BH₃⁷⁺ as a rectangle, lowest π state: a two-sided bound from Temple's inequality, with the next level bounded by Sturmians

An electron moves around these fixed nuclei, with positions (x, y, z) in bohr:
  1: charge 5 at (0.013, 0.009, 0)
  2: charge 1 at (0.013, −0.591, 0)
  3: charge 1 at (−0.827, 0.009, 0)
  4: charge 1 at (−0.827, −0.591, 0)
E is the lowest level that is odd in z. In atomic units, without the constant repulsion between the nuclei, H = −∇²/2 + V, where V is the sum over the nuclei of −(charge)/(distance from the nucleus). The lowest such state is χ = z times a positive function, as it has no nodes beyond those that its symmetry forces. Since ∇²χ = 0, ∇²(χf) = χΔf, where Δf = ∇²f + 2∇χ·∇f/χ.
A variational calculation with many Gaussians gives E ≈ −6.029 (computed). It guides the search, but the proof does not rely on it. The task is to bound E from both sides, without a basis set. Proved bounds are rounded outwards at each step, and the window comes from the printed bounds.

Let E₁ be the next level among states that are odd in z, as the lowest one is. On these states (H − E)(H − E₁) ≥ 0, as no level lies between. For a trial state with mean ⟨H⟩ < E₁ and variance σ² = ⟨H²⟩ − ⟨H⟩², that gives
  ⟨H⟩ − σ²/(E₁ − ⟨H⟩) ≤ E ≤ ⟨H⟩ (Temple's inequality).
E₁ may be replaced by a proved lower bound that is still above ⟨H⟩, but not by a variational estimate, which is too high. So first bound E₁ from below.

Let T = (k² − ∇²)/2. By the Birman–Schwinger principle, H has as many levels below −k²/2 as −kT⁻¹V has eigenvalues above k. For one nucleus of charge Z, that operator's eigenvalues are Z/n, and its eigenfunctions are the Sturmians of shell n, which are hydrogen-like orbitals that all have the exponent k. Keep the shells n ≤ N on each nucleus, and raise its other eigenvalues to Z/(N + 1). In the inner product ⟨f|T|g⟩, that gives
  −kT⁻¹V ≤ C + F,
where the number C is the sum of Z/(N + 1) over the nuclei, and F is the sum of Z(1/n − 1/(N + 1)) times the projection on each shell that is kept. F has finite rank, so its eigenvalues are those of a small matrix of the Sturmians' overlaps. These are polynomials times exponentials, such as (1 + kR) exp(−kR) for two 1s Sturmians a distance R apart. If C plus F's second largest eigenvalue on these states is at most k, then E₁ ≥ −k²/2. Here are the smallest such k, rounded up, as shells are added:
  N | size of the matrix | C | k | F's two largest eigenvalues | −k²/2, rounded down
  2 | 4 | 2.667 | 2.87 | 0.996, 0.203 | −4.2
  3 | 16 | 2.000 | 2.69 | 1.628, 0.685 | −3.7
At k = 2.69, the condition was verified in interval arithmetic, which proves E₁ ≥ −3.7.

Terms that are alike share a coefficient, and are written as sums:
  Σ is over all the nuclei
  Σ_B is over nucleus 2
  Σ_D is over nucleus 4
  Σ_K is over the pair (1, 2), 0.60 apart
  Σ_L is over the pair (3, 4), 0.60 apart
  Σ_M is over the pair (1, 3), 0.84 apart
  Σ_N is over the pair (2, 4), 0.84 apart
  Σ_O is over the pair (1, 4), 1.0 apart
  Σ_P is over the pair (2, 3), 1.0 apart
Inside a sum, a is the electron's distance from the first nucleus and b from the second. So |∇a| = 1 and Δa = 4/a, and c = ∇a·∇b is the cosine of the angle between the directions to the two nuclei. Also r² = x² + y² + z².

Now take ψ = χP, with P a combination of Slater-like functions, so that Hψ = χ(VP − ΔP/2). The variance is the mean square of Hψ/ψ − ⟨H⟩, the deviation of the local energy. The tables of regions show where that is large, but do not steer the search. Each round scans a fixed list of functions, with exponents and constants sized from the variational calculation, skipping any that are nearly combinations of those in use. Of the candidates that do not raise ⟨H⟩ too far, it keeps the one that gives the least σ². The others shown are sampled afterwards, favouring a low σ² or ⟨H⟩ but leaving out near-ties with the one kept. These rounds are only computed, and the last state is then treated rigorously.

Using the computed E, draw an exponent at random near 0.9√(−2E), and round it. Start with equal orbitals on all the nuclei, P = Σ(exp(−3.1a)).
Then ⟨H⟩ ≈ −5.32 and σ² ≈ 5.4. Temple's correction is about 5.4/1.6 ≈ 3.4.

Round 1. The variance comes from these regions:
  region | probability | share of σ² | mean deviation there
  within 0.2 of nucleus 1 | under 0.5% | 1% | −5
  within 0.2 of nucleus 2 | under 0.5% | 8% | 14
  within 0.2 of nucleus 3 | under 0.5% | 10% | 16
  within 0.2 of nucleus 4 | under 0.5% | 11% | 17
  in between | 78% | 69% | within ±0.05
  over 1 from every nucleus | 22% | 1% | −0.3
Some of the candidates have these Laplacians:
  f = Σ_P(a exp(−3.1b)), Δf = Σ_P((4/a − 12.4a/b + 9.61a − 6.2c) exp(−3.1b)).
  f = Σ_O((b² − a²) exp(−6b)), Δf = Σ_O((24a²/b − 48b − 36a² + 24ac + 36b²) exp(−6b)).
  f = Σ_L(exp(−3.1a)/(0.5 + b)), Δf = Σ_L((−12.4/(a(0.5 + b)) + 9.61/(0.5 + b) − 4/(b(0.5 + b)²) + 6.2c/(0.5 + b)² + 2/(0.5 + b)³) exp(−3.1a)).
  f = Σ_O(exp(−3.1a)/(2 + b)), Δf = Σ_O((−12.4/(a(2 + b)) + 9.61/(2 + b) − 4/(b(2 + b)²) + 6.2c/(2 + b)² + 2/(2 + b)³) exp(−3.1a)).
  f = Σ_M(exp(−2.48a − 0.62b)), Δf = Σ_M((−9.92/a − 2.48/b + 0.3844(17 + 8c)) exp(−2.48a − 0.62b)).
With the coefficients that minimize σ² for each of the 90 candidates, the results include:
  function | its coefficient | ⟨H⟩ | σ²
  Σ_P(a exp(−3.1b)) | −0.30 | −5.386 | 5.29
  Σ_O((b² − a²) exp(−6b)) | 0.69 | −5.412 | 4.34
  Σ_L(exp(−3.1a)/(0.5 + b)) | −0.82 | −5.467 | 4.33
  Σ_O(exp(−3.1a)/(2 + b)) | 37 | −5.996 | 0.562
  Σ_M(exp(−2.48a − 0.62b)) | 32 | −5.975 | 0.291
Keep Σ_M(exp(−2.48a − 0.62b)). Rounded, P = Σ(exp(−3.1a)) + 30 Σ_M(exp(−2.48a − 0.62b)).
Then ⟨H⟩ ≈ −5.97 and σ² ≈ 0.29. Temple's correction is about 0.29/2.3 ≈ 0.13.

Round 2. The variance comes from these regions:
  region | probability | share of σ² | mean deviation there
  within 0.2 of nucleus 1 | 1% | 1% | −0.3
  within 0.2 of nucleus 2 | under 0.5% | 1% | −1.6
  within 0.2 of nucleus 3 | under 0.5% | 5% | 4.6
  within 0.2 of nucleus 4 | under 0.5% | 1% | 2.6
  in between | 78% | 86% | −0.1
  over 1 from every nucleus | 21% | 6% | 0.23
Some of the candidates have these Laplacians:
  f = Σ_M(a exp(−3.1b)), Δf = Σ_M((4/a − 12.4a/b + 9.61a − 6.2c) exp(−3.1b)).
  f = y exp(−6√(0.5 + r²)), Δf = (36r²y/(0.5 + r²) + 6r²y/((0.5 + r²)√(0.5 + r²)) − 42y/√(0.5 + r²)) exp(−6√(0.5 + r²)).
  f = Σ_B(exp(−10a)), Δf = Σ_B((100 − 40/a) exp(−10a)).
  f = Σ_K(exp(−1.55a − 1.55b)), Δf = Σ_K((−6.2/a − 6.2/b + 4.805(1 + c)) exp(−1.55a − 1.55b)).
With the coefficients that minimize σ² for each of the 89 candidates, the results include:
  function | its coefficient | ⟨H⟩ | σ²
  Σ_M(a exp(−3.1b)) | −0.95 | −5.990 | 0.255
  y exp(−6√(0.5 + r²)) | −300 | −5.998 | 0.192
  Σ_B(exp(−10a)) | no gain (meaning under about 1%)
  Σ_K(exp(−1.55a − 1.55b)) | 21 | −6.009 | 0.138
Keep Σ_K(exp(−1.55a − 1.55b)). Rounded, P = Σ(exp(−3.1a)) + 80 Σ_M(exp(−2.48a − 0.62b)) + 20 Σ_K(exp(−1.55a − 1.55b)).
Then ⟨H⟩ ≈ −6.009 and σ² ≈ 0.14. Temple's correction is about 0.14/2.3 ≈ 0.061.

Round 3. The variance comes from these regions:
  region | probability | share of σ² | mean deviation there
  within 0.2 of nucleus 1 | under 0.5% | 9% | −1.3
  within 0.2 of nucleus 2 | under 0.5% | 3% | 1.8
  within 0.2 of nucleus 3 | under 0.5% | 1% | 1.9
  over 1 from every nucleus | 22% | 13% | 0.25
  elsewhere | 78% | 74% | −0.07
Some of the candidates have these Laplacians:
  f = x² exp(−3.1√(2 + r²))/(2 + r²), Δf = (2/(2 + r²) − 27.9x²/((2 + r²)√(2 + r²)) − 18x²/(2 + r²)² + 9.61r²x²/(2 + r²)² + 15.5r²x²/((2 + r²)²√(2 + r²)) + 8r²x²/(2 + r²)³) exp(−3.1√(2 + r²)).
  f = Σ_B(exp(−3.1a)/(2 + a)), Δf = Σ_B((−12.4/(a(2 + a)) + 9.61/(2 + a) − 4/(a(2 + a)²) + 6.2/(2 + a)² + 2/(2 + a)³) exp(−3.1a)).
  f = Σ_N(exp(−5a − 5b)), Δf = Σ_N((−20/a − 20/b + 50 + 50c) exp(−5a − 5b)).
  f = Σ_K(exp(−3.1a)/(2 + b)), Δf = Σ_K((−12.4/(a(2 + b)) + 9.61/(2 + b) − 4/(b(2 + b)²) + 6.2c/(2 + b)² + 2/(2 + b)³) exp(−3.1a)).
  f = Σ_L(exp(−1.55a − 1.55b)/(a + b)), Δf = Σ_L((−6.2/(a(a + b)) − 6.2/(b(a + b)) + 4.805(1 + c)/(a + b) − 4/(a(a + b)²) − 4/(b(a + b)²) + 6.2(1 + c)/(a + b)² + 4(1 + c)/(a + b)³) exp(−1.55a − 1.55b)).
With the coefficients that minimize σ² for each of the 88 candidates, the results include:
  function | its coefficient | ⟨H⟩ | σ²
  x² exp(−3.1√(2 + r²))/(2 + r²) | −75 | −6.010 | 0.136
  Σ_B(exp(−3.1a)/(2 + a)) | −6.8 | −6.012 | 0.113
  Σ_N(exp(−5a − 5b)) | no gain
  Σ_O(exp(−3.1a)/(2 + b)) | 49 | −6.021 | 0.0617
  Σ_K(exp(−3.1a)/(2 + b)) | 31 | −6.018 | 0.0769
  Σ_L(exp(−1.55a − 1.55b)/(a + b)) | 6.2 | −6.010 | 0.134
Keep Σ_O(exp(−3.1a)/(2 + b)). Rounded, P = Σ(exp(−3.1a)) + 40 Σ_M(exp(−2.48a − 0.62b)) + 14 Σ_K(exp(−1.55a − 1.55b)) + 50 Σ_O(exp(−3.1a)/(2 + b)).
Then ⟨H⟩ ≈ −6.020 and σ² ≈ 0.063. Temple's correction is about 0.063/2.3 ≈ 0.027.

Round 4. The variance comes from these regions:
  region | probability | share of σ² | mean deviation there
  within 0.2 of nucleus 1 | 1% | 6% | 0.7
  within 0.2 of nucleus 2 | under 0.5% | 7% | 1.8
  within 0.2 of nucleus 3 | under 0.5% | 1% | 1.2
  over 1 from every nucleus | 20% | 13% | 0.15
  elsewhere | 79% | 73% | −0.05
Some of the candidates have these Laplacians:
  f = Σ_P(b exp(−3.1a)), Δf = Σ_P((4/b − 12.4b/a + 9.61b − 6.2c) exp(−3.1a)).
  f = Σ_M((a² − b²) exp(−6a)), Δf = Σ_M((−48a + 24b²/a + 36a² − 36b² + 24bc) exp(−6a)).
  f = Σ_K(b² exp(−3.1a)), Δf = Σ_K((10 − 12.4b²/a + 9.61b² − 12.4bc) exp(−3.1a)).
  f = Σ_P(ab exp(−3a − 3b)), Δf = Σ_P((4a/b + 4b/a − 6a(3 + c) − 6b(3 + c) + 2c + 18ab(1 + c)) exp(−3a − 3b)).
With the coefficients that minimize σ² for each of the 87 candidates, the results include:
  function | its coefficient | ⟨H⟩ | σ²
  Σ_P(b exp(−3.1a)) | −2.1 | −6.0238 | 0.0396
  Σ_M((a² − b²) exp(−6a)) | no gain
  Σ_K(b² exp(−3.1a)) | −1.8 | −6.0240 | 0.0552
  Σ_P(ab exp(−3a − 3b)) | 120 | −6.0264 | 0.0263
Keep Σ_P(ab exp(−3a − 3b)). Rounded, P = Σ(exp(−3.1a)) + 30 Σ_M(exp(−2.48a − 0.62b)) + 14 Σ_K(exp(−1.55a − 1.55b)) + 60 Σ_O(exp(−3.1a)/(2 + b)) + 120 Σ_P(ab exp(−3a − 3b)).
Then ⟨H⟩ ≈ −6.026 and σ² ≈ 0.027. Temple's correction is about 0.027/2.3 ≈ 0.012.

Round 5. The variance comes from these regions:
  region | probability | share of σ² | mean deviation there
  within 0.2 of nucleus 1 | 1% | 10% | 0.5
  within 0.2 of nucleus 2 | under 0.5% | 2% | 0.5
  within 0.2 of nucleus 3 | under 0.5% | 7% | −1.8
  over 1 from every nucleus | 19% | 12% | 0.04
  elsewhere | 80% | 69% | −0.01
Some of the candidates have these Laplacians:
  f = Σ_K(exp(−1.55a − 1.55b)/(a + b)), Δf = Σ_K((−6.2/(a(a + b)) − 6.2/(b(a + b)) + 4.805(1 + c)/(a + b) − 4/(a(a + b)²) − 4/(b(a + b)²) + 6.2(1 + c)/(a + b)² + 4(1 + c)/(a + b)³) exp(−1.55a − 1.55b)).
  f = Σ_D(exp(−3.1a)), Δf = Σ_D((9.61 − 12.4/a) exp(−3.1a)).
  f = Σ_B(exp(−3.1a)), Δf = Σ_B((9.61 − 12.4/a) exp(−3.1a)).
  f = Σ_O((b² − a²) exp(−10b)), Δf = Σ_O((40a²/b − 80b − 100a² + 40ac + 100b²) exp(−10b)).
With the coefficients that minimize σ² for each of the 86 candidates, the results include:
  function | its coefficient | ⟨H⟩ | σ²
  Σ_K(exp(−1.55a − 1.55b)/(a + b)) | −0.79 | −6.0265 | 0.0256
  Σ_D(exp(−3.1a)) | 0.39 | −6.0265 | 0.0260
  Σ_P(b exp(−3.1a)) | −1.5 | −6.0270 | 0.0178
  Σ_B(exp(−3.1a)) | −2.0 | −6.0269 | 0.0188
  Σ_O((b² − a²) exp(−10b)) | no gain
Keep Σ_P(b exp(−3.1a)). Rounded, P = Σ(exp(−3.1a)) + 25 Σ_M(exp(−2.48a − 0.62b)) + 15 Σ_K(exp(−1.55a − 1.55b)) + 50 Σ_O(exp(−3.1a)/(2 + b)) + 84 Σ_P(ab exp(−3a − 3b)) − 1.5 Σ_P(b exp(−3.1a)).
Then ⟨H⟩ ≈ −6.0270 and σ² ≈ 0.018. Temple's correction is about 0.018/2.3 ≈ 0.0078.

Round 6. The variance comes from these regions:
  region | probability | share of σ² | mean deviation there
  within 0.2 of nucleus 1 | 1% | 11% | 0.5
  within 0.2 of nucleus 2 | under 0.5% | 2% | 0.1
  within 0.2 of nucleus 3 | under 0.5% | 4% | −1.0
  within 0.2 of nucleus 4 | under 0.5% | 1% | 0.7
  in between | 81% | 67% | −0.01
  over 1 from every nucleus | 18% | 15% | 0.03
Some of the candidates have these Laplacians:
  f = Σ_K(exp(−5a − 5b)), Δf = Σ_K((−20/a − 20/b + 50 + 50c) exp(−5a − 5b)).
  f = Σ_M(ab exp(−1.55a − 1.55b)), Δf = Σ_M((4a/b + 4b/a − 3.1a(3 + c) − 3.1b(3 + c) + 2c + 4.805ab(1 + c)) exp(−1.55a − 1.55b)).
  f = Σ_K(exp(−3.1a − 1.55b)), Δf = Σ_K((−12.4/a − 6.2/b + 2.4025(5 + 4c)) exp(−3.1a − 1.55b)).
  f = x exp(−3.1√(0.5 + r²))/(0.5 + r²), Δf = (−21.7x/((0.5 + r²)√(0.5 + r²)) − 14x/(0.5 + r²)² + 9.61r²x/(0.5 + r²)² + 15.5r²x/((0.5 + r²)²√(0.5 + r²)) + 8r²x/(0.5 + r²)³) exp(−3.1√(0.5 + r²)).
With the coefficients that minimize σ² for each of the 85 candidates, the results include:
  function | its coefficient | ⟨H⟩ | σ²
  Σ_K(exp(−5a − 5b)) | −7.3 | −6.0272 | 0.0158
  x² exp(−3.1√(2 + r²))/(2 + r²) | −21 | −6.0270 | 0.0174
  Σ_M(ab exp(−1.55a − 1.55b)) | no gain
  Σ_K(exp(−3.1a − 1.55b)) | −6.5 | −6.0274 | 0.0132
  x exp(−3.1√(0.5 + r²))/(0.5 + r²) | 6.5 | −6.0270 | 0.0140
Keep Σ_K(exp(−3.1a − 1.55b)). Rounded, P = Σ(exp(−3.1a)) + 20 Σ_M(exp(−2.48a − 0.62b)) + 17 Σ_K(exp(−1.55a − 1.55b)) + 55 Σ_O(exp(−3.1a)/(2 + b)) + 60 Σ_P(ab exp(−3a − 3b)) − 2 Σ_P(b exp(−3.1a)) − 6 Σ_K(exp(−3.1a − 1.55b)).
Then ⟨H⟩ ≈ −6.0273 and σ² ≈ 0.013. Temple's correction is about 0.013/2.3 ≈ 0.0057.
In one more round, the best candidate cuts σ² by less than 13%, so stop here.

For the last state kept, integration with interval arithmetic on boxes, with separate bounds at the nuclei and far away, gives −6.02776 ≤ ⟨H⟩ ≤ −6.02681 and σ² ≤ 0.0135. Temple's correction is at most 0.0135/2.32 ≤ 0.00582, which proves −6.03358 ≤ E ≤ −6.02681, a window of 0.0068.